Barta bounds for the 3pσ level of He⁺ beside an antiproton at R = 12

An electron in ℝ³ has H = −½Δ − 2/r_A + 1/r_B in atomic units, with A and B fixed 12 apart. With ξ = (r_A+r_B)/12 and η = (r_B−r_A)/12, 3pσ is f(ξ)g(η), where f has one node and g has one node. We enclose its energy E without any integral.

Bounds are rounded outwards (lower ones down, upper ones up). Gaps come from the printed bounds.

For E = −(1/72)p², 2r_Ar_B(H−E) acts on fg as the sum of
X = −(ξ²−1)∂² − 2ξ∂ + p²(ξ²−1) − 12ξ and Y = −(1−η²)∂² + 2η∂ + p²(1−η²) − 36η.
X's second eigenvalue α and Y's second β grow with p and cancel at 3pσ, so α + β ≥ 0 at some p proves E ≥ −(1/72)p². Barta's inequality, applied between the nodes, keeps them within the ranges of Xf/f and Yg/g for trial functions with the right numbers of nodes. These ratios have poles unless Xf and Yg vanish at the nodes.

From below, take p = 3.25, t = (ξ−1)/(ξ+1) in [0,1), and f = (ξ+1)^(0.847) e^(−3.25ξ)h(t). Then Xf/f has the term (6.5×1.847 − 12)ξ ≥ 0.0055, and the rest is −6.3525 − 0.7174t − [t(1−t)²h″ + (1 − 13.306t − 0.694t²)h′]/h. Put h = (t−0.0749)exp(∫v dt) with v ≈ 0.0040, which makes Xf vanish at 0.0749. That makes the rest
6.9946 + 0.0452t − 0.0052t² − (2×10⁻⁵)t³,
which runs from 6.9946 at t = 0 to 7.0346 at 1. Adding the ξ term's 0.0055, α ≥ 7.000.
Put g = (η−0.899)exp(∫v dη) with v = ℓ + (η−0.899)(−0.997 + 0.599η − 0.2η²), where ℓ ≈ 4.6872 has the least degree that makes Yg vanish at 0.899. Then Yg/g = 10.5625 − 36η − 10.5625η² − (1−η²)(29.6400 − 15.5893η + 10.4546η² − 4.6251η³ + 1.2207η⁴ − 0.3115η⁵ + 0.04η⁶) + 2η(5.5835 − 1.5355η + 0.7788η² − 0.2η³) − (−12.4216 − 8.1764η + 1.594η² − 1.198η³ + 0.4η⁴), the last bracket coming from differentiating the factor (η−0.899). That is
−6.6559 − 1.0673η + 3.9579η² − 8.2086η³ + 8.4339η⁴ − 4.3136η⁵ + 1.1807η⁶ − 0.3115η⁷ + 0.04η⁸,
which runs from 20.8576 at η = −1 to −6.9444 at 1. So β ≥ −6.945, α + β ≥ 0.055, and E ≥ −(1/72)(3.25)² ≥ −0.1468. Here and below, coefficients are shown rounded, but each step and value uses the exact ones.

From above, take p = 3.2, and f = (ξ+1)^(0.875) e^(−3.2ξ)h(t). Then Xf/f has the term (6.4×1.875 − 12)ξ = 0, and the rest is −6.475 − 0.766t − [t(1−t)²h″ + (1 − 13.05t − 0.75t²)h′]/h. Put h = (t−0.0763)exp(∫v dt) with v ≈ 0.0006, which makes Xf vanish at 0.0763. That makes the rest
6.631 − 0.005t − 0.0008t² − (4×10⁻⁷)t³,
which runs from 6.631 at t = 0 to 6.625 at 1. So α ≤ 6.64.
Put g = (η−0.899)exp(∫v dη) with v = ℓ + (η−0.899)(−2.307 + 4.082η − 2.698η²), where ℓ ≈ 4.687 has the least degree that makes Yg vanish at 0.899. Then Yg/g = 10.24 − 36η − 10.24η² − (1−η²)(39.737 − 67.804η + 115.624η² − 114.270η³ + 74.598η⁴ − 35.114η⁵ + 7.279η⁶) + 2η(6.761 − 5.977η + 6.508η² − 2.698η³) − (−15.042 − 1.210η − 0.782η² − 8.164η³ + 5.396η⁴)
= −14.455 + 46.537η − 97.299η² + 67.645η³ + 30.234η⁴ − 79.156η⁵ + 67.319η⁶ − 35.114η⁷ + 7.279η⁸,
whose turning and end values are −6.834 at η = −1, −86.982 at −0.74, −6.828 at 0.47, −6.950 at 0.70, −6.860 at 0.90 and −7.010 at 1. So β ≤ −6.82, α + β ≤ −0.18, and E ≤ −(1/72)(3.2)² ≤ −0.1422.

At p = 3.25, α's floor 7.000 becomes −8.46 with the node 0.0749 at 0.0649 and 4.48 with the node 0.0749 at 0.0849. At p = 3.25, β's floor −6.945 becomes −16.86 with the node 0.899 at 0.849, −79.51 with the node 0.899 at 0.949, −7.81 without the coefficient −0.997, −7.65 without the coefficient 0.599 and −7.02 without the coefficient −0.2. Without (ξ+1)^(0.847), Xf/f would fall like −5.5ξ and give no bound.

Tuning p, the nodes and the polynomials in the two exponents, of the listed degrees in t and η, gives these bounds on E. It starts from a fit to the finite-difference results below. The slack is how far the floors lie under α and β at the true p.
degrees | lower | upper | gap/(−E) | slack under α, β | time
1, 1 | −0.151 | −0.010 | 97% | 0.0002, 0.6 | 0.2 s
1, 2 | −0.147 | −0.095 | 36% | 0.0002, 0.07 | 0.1 s
2, 3 | −0.1457 | −0.1384 | 5.0% | 3×10⁻⁶, 0.01 | 0.2 s
2, 4 | −0.1455 | −0.1440 | 1.0% | 3×10⁻⁶, 0.002 | 0.2 s
3, 5 | −0.14548 | −0.14522 | 0.18% | <10⁻⁶, 0.0006 | 0.2 s
4, 7 | −0.145471 | −0.145427 | 0.030% | <10⁻⁶, 5×10⁻⁵ | 0.2 s
5, 9 | −0.1454698 | −0.1454661 | 0.0025% | <10⁻⁶, 1×10⁻⁵ | 0.3 s

Finite differences, uncertified, give E ≈ −0.145470 and α = −β ≈ 6.906, with f vanishing at t ≈ 0.075 and g vanishing at η ≈ 0.899.